A strict-correlation bound on the ground state of two electrons hopping on 6 sites of a triangular lattice

A finite lattice model has two spin-½ electrons, at most two per site. Along two unit vectors at 60°, the sites are A (1,0), B (2,0), C (0,1), D (1,1), E (2,1), F (1,2):

   A B
  C D E
     F

The Coulomb pair energy 36/r is rounded to w = 36, 21, 18 at squared distances r² = 1, 3, 4. A pair on one site has w = 50. An attraction −w to each of B and C (−50 on the site itself) gives the rounded site energies v = A −72, B −71, C −71, D −72, E −54, F −42. With n_i counting the particles on site i, the Hamiltonian is Ĥ = T + Σ v_i n_i + W, where W is the total repulsion and T hops with amplitude −t = −5 along the bonds AB, AC, AD, BD, BE, CD, DE, DF, EF. E₀ is its lowest eigenvalue.

Bounds are rounded outwards (lower ones down, upper ones up). Gaps come from the printed numbers.

The pair energies are
   A  B  C  D  E  F
A 50 36 36 36 21 18
B    50 21 36 36 21
C       50 36 18 21
D          50 36 36
E             50 36
F                50

Upper bounds. Without hopping, the best configuration (list of occupied sites) is BC, with repulsion 21 and site energy −142, so E₀ ≤ −121. A trial vector from diagonalizing 36 states of least |S_z| gives E₀ ≤ −135.80, with ⟨n⟩ = A 0.41, B 0.50, C 0.49, D 0.46, E 0.12, F 0.03 (rounding makes them total 2.01). Gaps are relative to the 14.80 that hopping gains.

Lower bounds. For any potential u, Ĥ = (T + Σ (v_i + u_i) n_i) + (W − Σ u_i n_i). The first part describes free fermions, and is at least the sum of its lowest filled levels, which are rounded down here. The second is classical, and is at least its minimum over the 21 configurations.
1. Take u = 0. The filled levels sum to −2·85.60 = −171.20. The classical minimum is 18, at AF (tied with CE). So E₀ ≥ −153.20 (gap 118%).
2. Take u = −v, which leaves bare hopping. The filled levels sum to −2·16.12 = −32.24. The classical minimum is 21 − 142 = −121, at BC. So E₀ ≥ −153.24 (gap 118%).
3. Take the mean field of the trial occupations, Σ_{j≠i} w_ij ⟨n_j⟩ + 25⟨n_i⟩, rounded and shifted: u = (16, 9, 7, 17, 6, 0). The filled levels sum to −2·73.23 = −146.46. The classical minimum is 21 − 22 = −1, at AE. So E₀ ≥ −147.46 (gap 79%).
4. Maximize over u, which is Kohn–Sham theory with the strictly correlated functional, and round: u = (11, 8, 6, 18, 3, 0). The filled levels sum to −2·74.78 = −149.56. The classical minimum is 36 − 29 = 7, at AD (tied with AE, AF and BC). So E₀ ≥ −142.56 (gap 46%).

Before u is rounded, mixtures of the free ground states and of the classical minima share one density, A 0.51, B 0.49, C 0.49, D 0.39, E 0.10, F 0.02 (uncertified). The determinant of the filled levels is itself a trial state, with energy at most −133.0. The gap of 6.76 has two sources: the trial vector lies 1.95 above step 4's sum of levels and 4.81 above its classical minimum. Eight of the vector's likeliest configurations are
configuration | repulsion W | Σu | W − Σu above its minimum | probability
BC | 21 | 14 | 0 | 0.241
AD | 36 | 29 | 0 | 0.137
BD | 36 | 26 | 3 | 0.115
CD | 36 | 24 | 5 | 0.103
AB | 36 | 19 | 10 | 0.098
AC | 36 | 17 | 12 | 0.072
CE | 18 | 9 | 2 | 0.046
DD | 50 | 36 | 7 | 0.043

Changing the hopping, with u optimized anew and each gap relative to that hopping's gain:
t | E₀ ≥, with u = 0 | E₀ ≥, best u | E₀ ≤ | gap
1 | −130.6 | −122.461 | −121.399 | 266%
2 | −136.0 | −126.36 | −122.88 | 185%
5 | −153.2 | −142.56 | −135.80 | 46%
8 | −171.2 | −160.14 | −153.29 | 21%
20 | −246.2 | −234.55 | −228.16 | 6.0%
80 | −630.9 | −619.35 | −612.97 | 1.3%